Glauber dynamics of the Ising model with mixed couplings on the centred square lattice

Every site of the centred square lattice (each corner site has 4 axial bonds and 4 diagonal bonds; each centre site has 4 diagonal bonds) has a spin + or −. A configuration's weight has a factor 3/5 per axial bond with equal spins and 6/5 per diagonal bond with equal spins. At rate 1 each site is redrawn given the rest. Bound the generator's least nonzero decay rate Δ, for all large periodic systems whose sides are multiples of 6 cells.

All bounds and ranges are rounded outwards (lower limits down, upper ones up). The percentage width comes from the printed bounds.

Dobrushin's bound. A one-site difference between two coupled copies heals at rate 1. It spreads to a neighbour no faster than its influence, the total variation by which it changes that neighbour's law. So Δ ≥ 1 − Σ influence. Throughout, outside neighbours are treated as independent, even if shared or adjacent, which only adds cases. A site's law, as one neighbour (the partner) changes, with one row for each value of its odds:
other neighbours | odds +:− without the partner | P(+) if the partner is +, − | influence (decimals rounded up)
corner site, axial bond (largest only):
axial ++−, diagonal ++++ | 3888:3125 | 11664/27289, 1296/1921 | 0.2473
axial ++−, diagonal +++− | 108:125 | 324/949, 36/61 | 0.2488
axial ++−, diagonal ++−− | 3:5 | 9/34, 1/2 | 4/17
axial +−−, diagonal +−−− | 125:108 | 25/61, 625/949 | 0.2488
axial +−−, diagonal −−−− | 3125:3888 | 625/1921, 15625/27289 | 0.2473
corner site, diagonal bond (largest only):
axial +++−, diagonal +++ | 1944:3125 | 11664/27289, 324/949 | 0.0861
axial ++−−, diagonal +++ | 216:125 | 1296/1921, 36/61 | 0.0845
axial ++−−, diagonal ++− | 6:5 | 36/61, 1/2 | 11/122
axial ++−−, diagonal +−− | 5:6 | 1/2, 25/61 | 11/122
axial +−−−, diagonal −−− | 3125:1944 | 625/949, 15625/27289 | 0.0861
centre site, diagonal bond:
diagonal +++ | 216:125 | 1296/1921, 36/61 | 0.0845
diagonal ++− | 6:5 | 36/61, 1/2 | 11/122
diagonal +−− | 5:6 | 1/2, 25/61 | 11/122
diagonal −−− | 125:216 | 25/61, 625/1921 | 0.0845
With the largest influences rounded up, weighting corner and centre sites 3:1 multiplies each term by the neighbour's weight over the site's, and 1 − max(4·0.2488 + (4/3)·11/122, 12·11/122) is about −0.12, so it fails.

Pairs. Minus the generator is a sum H of projectors hₓ = 1 − (conditional average over site x), which commute unless adjacent, so H² ≥ H + Σ{h,h′} over bonds. Also {h,h′} ≥ −c(th + h′/t) for any t > 0, with c the two sites' maximal correlation given the rest. The largest distinct values:
bond | their odds without each other | joint weights | c²
axial | 108:125, 108:125 | [[11664,22500], [22500,15625]] | 0.0619
diagonal | 6:5, 6:5 | [[36,25], [25,25]] | 275²/(61·50·61·50) = 121/14884
So the largest c on each bond equals the largest influence, and this gains nothing on Dobrushin.

Clusters. A semidefinite program shares the products in H² among the bonds and the connected sets of k sites, so that each set's Σb{h,h′} + Σah is ≥ 0 for every boundary. Then Δ ≥ 1 − Σa, summed over the sets that contain a site.
k | shapes | boundary cases | Δ ≥ (each a constant) | Δ ≥ (each a depends on the neighbours) | unknowns in the latter | seconds
2 | 2 | 290 | fails (≈ −0.11) | fails (≈ −0.011) | 88 | 0.1
3 | 5 | 5908 | 0.0305 | 0.122 | 471 | 12
Without the positive products of non-neighbours, k = 3 gives 0.116.

Upper bound. Δ ≤ ⟨H²⟩/⟨H⟩ for any test function. Take Σεₓuₓ, with u = 1, −1 on +, − and ε having phases in multiples of π/3 whose differences have mean cosine −1 on axial bonds and 0 on diagonal bonds (averaging over the pattern's symmetric images gives every such bond that mean), of size 4:1 on corner and centre sites. With dₓ = hₓuₓ, the ratio is 1 + 2Σ_bonds Re(ε*ε′)⟨dd′⟩/Σ_sites |ε|²⟨d²⟩. Each average lies between its extremes over all boundary conditions of a surrounding patch:
patch | ⟨d²⟩ corner | ⟨d²⟩ centre | ⟨dd′⟩ axial | ⟨dd′⟩ diagonal | Δ ≤
14 sites (0.06 s) | 0.595 to 0.822 | 0.971 to 0.987 | 0.105 to 0.183 | −0.0737 to −0.0534 | 0.525
20 sites (0.9 s) | 0.644 to 0.801 | 0.977 to 0.985 | 0.117 to 0.171 | −0.072 to −0.0573 | 0.458
Per cell, the last is 1 + (−64·0.117)/(16·0.801 + 0.985). So 0.122 ≤ Δ ≤ 0.458, a width of 73% of the upper bound.